Boundary terms in a cluster bound for the t–J–V model on the two-leg ladder at n = 5/8

Spin-½ electrons move on an infinite one-dimensional lattice with sites A and B in each cell, and the operators c are projected so that no site is doubly occupied. Each cell's bonds, with the far end's cell offset in brackets, are of two types:
  α (legs): A–A(1), B–B(1), with t = 1, V = 3, J = 2
  β (rungs): A–B, with t = 0.7, V = 2.1, J = 0.98
Each site has three bonds.

  H = Σ_bonds [−t T_ij + V n_i n_j + J(S_i·S_j − (1/4) n_i n_j)],

with T_ij = Σ_σ (c†_iσ c_jσ + h.c.), n_i = n_i↑ + n_i↓ and S_i the spin at i. There are n = 5/8 electrons per site, or 5/4 per cell, and e is the ground-state energy per site.

Take the cluster A0 B0 A1 B1 A2 B2, with sites numbered 1 to 6 in that order. Sites are named by position, so B1 is site B of cell 1. Which equalities between the means of equivalent operators raise its lower bound on e most, starting from equal weights?

Bounds are rounded outwards (lower ones down, upper ones up). Gaps and percentages come from the printed numbers.

Averaging a ground state over the lattice's symmetries keeps its energy and gives equivalent terms equal means. All sites are equivalent. So if a cluster operator h has the same total coefficient, for each type of term, as one cell of H − μ Σ n_i, then 2e − 1.25μ = ⟨h⟩, which is at least the lowest level λ of h over all sectors of particle number and Sᶻ. Each bound has its own best μ, and a cluster's means refer to a mixture of the lowest states of h with the right density. The cluster has the bonds α 13 24 35 46, β 12 34 56. Equal weights give
  h = −0.5(T_13 + T_24 + T_35 + T_46) − (7/30)(T_12 + T_34 + T_56) + (S_1·S_3 + S_2·S_4 + S_3·S_5 + S_4·S_6) + 1.25(n_1 n_3 + n_2 n_4 + n_3 n_5 + n_4 n_6) + (49/150)(S_1·S_2 + S_3·S_4 + S_5·S_6) + (371/600)(n_1 n_2 + n_3 n_4 + n_5 n_6) − μ[(1/3)(n_1 + n_2 + n_3 + n_4 + n_5 + n_6)],
and e ≥ −0.2182 at μ ≈ 2.43. The largest sector has 90 states. Some of the means that should agree are (uncertified)
  T_12 0.131, T_34 0.103;
  S_1·S_2 −0.233, S_3·S_4 −0.002;
  n_1 n_2 0.532, n_3 n_4 0.113;
  n_1 0.747, n_3 0.381.

Upper bounds come from trial states. Uncorrelated sites, filled at random, have energy 1371/1024. A Fermi sea with one fixed spin direction on each site in a quadrupled cell (a net spin of 0.19 per site, densities that differ by up to 0.89 on equivalent sites) gives e ≤ 0.4915. Matrix-product states of bond dimension 16, 40 and 100 give e ≤ 0.1559, 0.1396 and 0.1331. A gap is the distance from a lower bound to 0.1331, relative to the energy 1371/1024 − 0.1331 ≈ 1.2058 gained over the uncorrelated sites.

If operators F and G are equivalent in the lattice, a multiple of F − G may be added to h, and the best one forces ⟨F⟩ = ⟨G⟩. Below, operators are averaged over the permutations generated by (1 2)(3 4)(5 6) and (1 5)(2 6). We write S_ij = ½ c†_i σ c_j + h.c. (σ being the Pauli matrices). For the five types of operator whose means disagree most, among simple ones on up to three orbitals, imposing just the most violated relation gives
  n_1 n_2 − n_3 n_4, with mean 0.419: e ≥ −0.1322;
  n_1 − n_3, with mean 0.366: e ≥ −0.1161;
  n_1 T_24 − n_3 T_24, with mean 0.264: e ≥ −0.1380;
  S_3·S_4 − S_1·S_2, with mean 0.231: e ≥ −0.1846;
  S_3·S_24 − S_1·S_24, with mean 0.165: e ≥ −0.1905.
Each step below makes such trials and keeps the best, reoptimizing all coefficients. An arrow is a translation, and ~ another symmetry.
step | F | G | their sites | ⟨F⟩, ⟨G⟩ before | both after | lower bound | its rise as a share of the starting gap
1 | n_1 | n_3 | A0 → A1 | 0.747, 0.381 | 0.625 | −0.1161 | 29%
2 | S_1·S_34 | S_3·S_12 | A0 A1 B1 ~ A1 A0 B0 | −0.016, −0.042 | −0.015 | −0.1020 | 4.0%
3 | S_3·S_24 | S_1·S_24 | A1 B0 B1 ~ A0 B0 B1 | −0.009, −0.061 | −0.020 | −0.0980 | 1.1%
4 | n_3 n_4 | n_1 n_2 | A1 B1 → A0 B0 | 0.356, 0.336 | 0.346 | −0.0963 | 0.5%
5 | n_3 T_24 | n_1 T_24 | A1 B0 B1 ~ A0 B0 B1 | 0.423, 0.417 | 0.422 | −0.0958 | 0.1%
6 | S_1·S_23 | S_3·S_14 | A0 B0 A1 ~ A1 A0 B1 | 0.005, −0.003 | 0.005 | −0.0956 | 0.1%
7 | T_12 | T_34 | A0 B0 → A1 B1 | 0.078, 0.063 | 0.072 | −0.0954 | 0.1%

At step 2 the largest mismatch, 0.067 between T_12 and T_34, would have gained 0.0016, against 0.0141 for the one kept. Steps 2, 3, 5 and 6 bring in operators that h did not contain. Rounded to three decimals, the final certificate, at μ = 3.149, adds to h
  2.093(n_1 − n_3) + 1.109(S_1·S_34 − S_3·S_12) + 0.292(S_3·S_24 − S_1·S_24) + 0.601(n_3 n_4 − n_1 n_2) + 0.242(n_3 T_24 − n_1 T_24) + 0.256(S_1·S_23 − S_3·S_14) + 0.058(T_12 − T_34).
With 0, 1, 2, … electrons the lowest levels are about 0.00, −2.65, −4.127, −4.127, −4.127, −3.00, −1.72. The proved minimum gives e ≥ [−4.1270 + 3.149 × 1.25]/2 ≥ −0.0954.

Optimizing the weights of H's terms imposes 4 relations and gives −0.1069. Whole families add to that:
family | more relations | lower bound | share of that gap closed
+ S_k·S_ij | 3 | −0.0958 | 4.6%
+ n_k S_i·S_j | 3 | −0.1058 | 0.5%
+ n_k T_ij | 3 | −0.1060 | 0.4%
+ n_k n_i n_j | 1 | −0.1065 | 0.2%
+ the families on up to three orbitals together | 10 | −0.0951 | 4.9%
The single families' largest mismatches at the optimized weights are S_1·S_34 −0.020 against S_3·S_12 −0.040; n_3 S_1·S_4 0.013 against n_1 S_2·S_3 0.012; n_3 T_24 0.426 against n_1 T_24 0.419; n_1 n_2 n_3 0.153 against n_1 n_3 n_4 0.152.
The last row took 0.1 s from a warm start, and the seven chosen relations reach 99.8% of its gain over their starting point.

The gap 0.2282 of the best bound splits among the terms of H by the difference of their uncertified means:
term | coefficient per site | mean in the bound | in the best trial state | part of the gap
T_ij on α bonds | −1 | 0.6512 | 0.4732 | 0.178
S_i·S_j on α bonds | 2 | −0.1952 | −0.1536 | 0.083
n_i n_j on α bonds | 2.5 | 0.2670 | 0.2805 | 0.034
T_ij on β bonds | −0.35 | 0.0703 | 0.1785 | −0.038
S_i·S_j on β bonds | 0.49 | −0.0382 | −0.0496 | −0.006
n_i n_j on β bonds | 0.9275 | 0.3474 | 0.3224 | −0.023

Result: −0.0951 ≤ e ≤ 0.1331, a gap of 19%. The lower bound comes from adding the families on up to three orbitals together, by a separate certificate that is not shown. The best mean-field energy found, 0.4915, is too high by 0.3584 to 0.5866.